Ising triangular-lattice fragment of five spins with a uniform cavity mode

With Pauli matrices X, Y, Z, and no cut-off on the quanta, whose energy is the unit,
H = h + a†a + gV(a + a†), g = 0.2,
h = 0.5(Z₁ + Z₂ + Z₃ + Z₄ + Z₅) − 0.5(Z₁Z₂ + Z₁Z₃ + Z₂Z₃ + Z₂Z₄ + Z₂Z₅ + Z₃Z₄ + Z₄Z₅),
V = X₁ + X₂ + X₃ + X₄ + X₅.
Enclose the lowest energy E.

Bounds, which may include a small safety margin, are rounded outwards (lower ones down, upper ones up). Gaps come from the printed numbers.

h has the lowest level −6.000. With |A|² = A†A, dropping |a + gV|² leaves h − 0.04V² ≥ −6.212, where
V² = 5 + 2(X₁X₂ + X₁X₃ + X₁X₄ + X₁X₅ + X₂X₃ + X₂X₄ + X₂X₅ + X₃X₄ + X₃X₅ + X₄X₅).
The bound ignores the commutators
C = [h, V] = i(Y₁ + Y₂ + Y₃ + Y₄ + Y₅) − i(Y₁Z₂ + Z₁Y₂ + Y₁Z₃ + Z₁Y₃ + Y₂Z₃ + Z₂Y₃ + Y₂Z₄ + Z₂Y₄ + Y₂Z₅ + Z₂Y₅ + Y₃Z₄ + Z₃Y₄ + Y₄Z₅ + Z₄Y₅),
D = [V, C] = −2(Z₁ + Z₂ + Z₃ + Z₄ + Z₅) − 4(Y₁Y₂ − Z₁Z₂ + Y₁Y₃ − Z₁Z₃ + Y₂Y₃ − Z₂Z₃ + Y₂Y₄ − Z₂Z₄ + Y₂Y₅ − Z₂Z₅ + Y₃Y₄ − Z₃Z₄ + Y₄Y₅ − Z₄Z₅),
C†C = 19 − 4(Z₁ + Z₅) − 8Z₂ − 6(Z₃ + Z₄) + 2(X₁X₂ + Z₁Z₂ + X₁X₃ + Z₁Z₃ + Z₁Z₅ + X₂X₃ + X₂X₄ + X₂X₅ + Z₂Z₅ + X₃X₄ + Z₃Z₄ + X₄X₅ + Z₄Z₅) + 4(Y₁Y₂ + Y₁Y₃ + Z₁Z₄ + Y₁Y₅ + Z₂Z₃ + Z₂Z₄ + Y₂Y₅ + Y₃Y₄ + Z₃Z₅ + Y₄Y₅) + 6(Y₁Y₄ + Y₂Y₃ + Y₂Y₄ + Y₃Y₅) − 4(Y₁Y₂Z₃ + Y₁Z₂Y₃ + Z₁Y₂Y₃ + Y₁Z₂Y₄ + Y₁Z₂Y₅ + Y₁Z₃Y₄ + Y₂Y₃Z₄ + Y₂Z₃Y₄ + Z₂Y₃Y₄ + Z₂Y₃Y₅ + Y₂Y₄Z₅ + Y₂Z₄Y₅ + Z₂Y₄Y₅ + Y₃Z₄Y₅) − 2(Y₁Y₂Z₄ + Z₁Y₂Y₄ + Y₁Y₂Z₅ + Z₁Y₂Y₅ + Y₁Y₃Z₄ + Z₁Y₃Y₄ + Y₁Z₃Y₅ + Z₁Y₃Y₅ + Y₁Y₄Z₅ + Y₁Z₄Y₅ + Y₂Y₃Z₅ + Y₂Z₃Y₅ + Y₃Y₄Z₅ + Z₃Y₄Y₅) + 2(Y₁Y₂Z₃Z₄ + Y₁Z₂Y₃Z₄ + Z₁Y₂Z₃Y₄ + Z₁Z₂Y₃Y₄ + Y₁Y₂Z₃Z₅ + Y₁Z₂Z₃Y₅ + Z₁Y₂Y₃Z₅ + Z₁Z₂Y₃Y₅ + Y₁Z₂Y₄Z₅ + Y₁Z₂Z₄Y₅ + Z₁Y₂Y₄Z₅ + Z₁Y₂Z₄Y₅ + Y₁Z₃Y₄Z₅ + Y₁Z₃Z₄Y₅ + Z₁Y₃Y₄Z₅ + Z₁Y₃Z₄Y₅ + Y₂Y₃Z₄Z₅ + Y₂Z₃Z₄Y₅ + Z₂Y₃Y₄Z₅ + Z₂Z₃Y₄Y₅) + 4(Y₁Z₂Z₃Y₄ + Z₁Y₂Y₃Z₄ + Y₂Z₃Y₄Z₅ + Z₂Y₃Z₄Y₅).

Eigenstates have ⟨[H, Va]⟩ = ⟨(C − V)a − gV²⟩ = 0. Adding cg times this and its adjoint turns the square into |a + g(1 − c)V − gcC|², and leaves h − g²[(1 + c²)V² − c(1 − c)D + c²C†C]. Its lowest level, a lower bound on E for any c, is at least −6.146 at c = 0.05, −6.103 at 0.1, −6.084 at 0.15, −6.088 at 0.2 and −6.117 at 0.25 (near the best of eleven values tried, 9 ms in all). For c = 0.15 the operator is
h − 0.0409V² + 0.0051D − 0.0009C†C.

The adiabatic bound works with the coordinate q = (a + a†)/2 instead. The zero-point energy of an oscillator of frequency κ gives a†a ≥ (1 − κ²)q² − (1 − κ)/2, and what is left can be minimized at each q. The lowest level of h + 0.4qV is concave in q, so it lies above its chords, and its slope is at most 2 in size. At q = 0, ±0.2, …, ±1.2 it is at least −6.001, −6.009, −6.035, −6.079, −6.14, −6.218, −6.314. With κ = 0.7 the worst piece is −6.001 − 0.04q + 0.51q² − 0.15, at q ≈ 0.039, so E ≥ −6.152. A finer and wider grid gives −6.061 at κ = 0.88, and a coherent state at q = 0 gives E ≤ −5.999.

Ritz gives −6.0427 with 1 quantum, −6.04541 with 2 and −6.0456281 with 4. From below, E ≥ x if every 32×32 pivot Fₙ = h + n − x − (n + 1)g²VFₙ₊₁⁻¹V is positive, where a completed square shows Fₙ ≥ n/2 for large n. With that and Ritz at 16 quanta, E is in [−6.0456291, −6.0456290] (40 ms). Relative to the shift from h's level (≈ 0.0456) the gaps are 365% (square), 84% (commutator) and 34% (adiabatic).

uncertified means | h | V² | D | C†C
lowest level at c = 0 | −5.99 | 5.59 | 38.71 | 70.20
at c = 0.15 | −5.99 | 5.40 | 38.47 | 71.70
Ritz state, with ⟨a†a⟩ ≈ 0.013 | −5.96 | 5.21 | 37.80 | 74.42

As g varies, with the lower bounds on the left:
g | square | commutator (c) | adiabatic (κ) | E | coherent state
0.05 | −6.013 | −6.005 (0.15) | −6.004 (0.993) | [−6.003, −6.002] | −5.999
0.1 | −6.051 | −6.020 (0.15) | −6.016 (0.97) | [−6.011, −6.010] | −5.999
0.15 | −6.116 | −6.046 (0.15) | −6.036 (0.93) | [−6.025, −6.024] | −5.999
0.2 | −6.212 | −6.084 (0.15) | −6.061 (0.88) | [−6.046, −6.045] | −5.999
0.3 | −6.515 | −6.208 (0.15) | −6.151 (0.7) | [−6.114, −6.113] | −5.999
0.4 | −7.049 | −6.432 (0.2) | −6.327 (0.35) | [−6.256, −6.255] | −5.999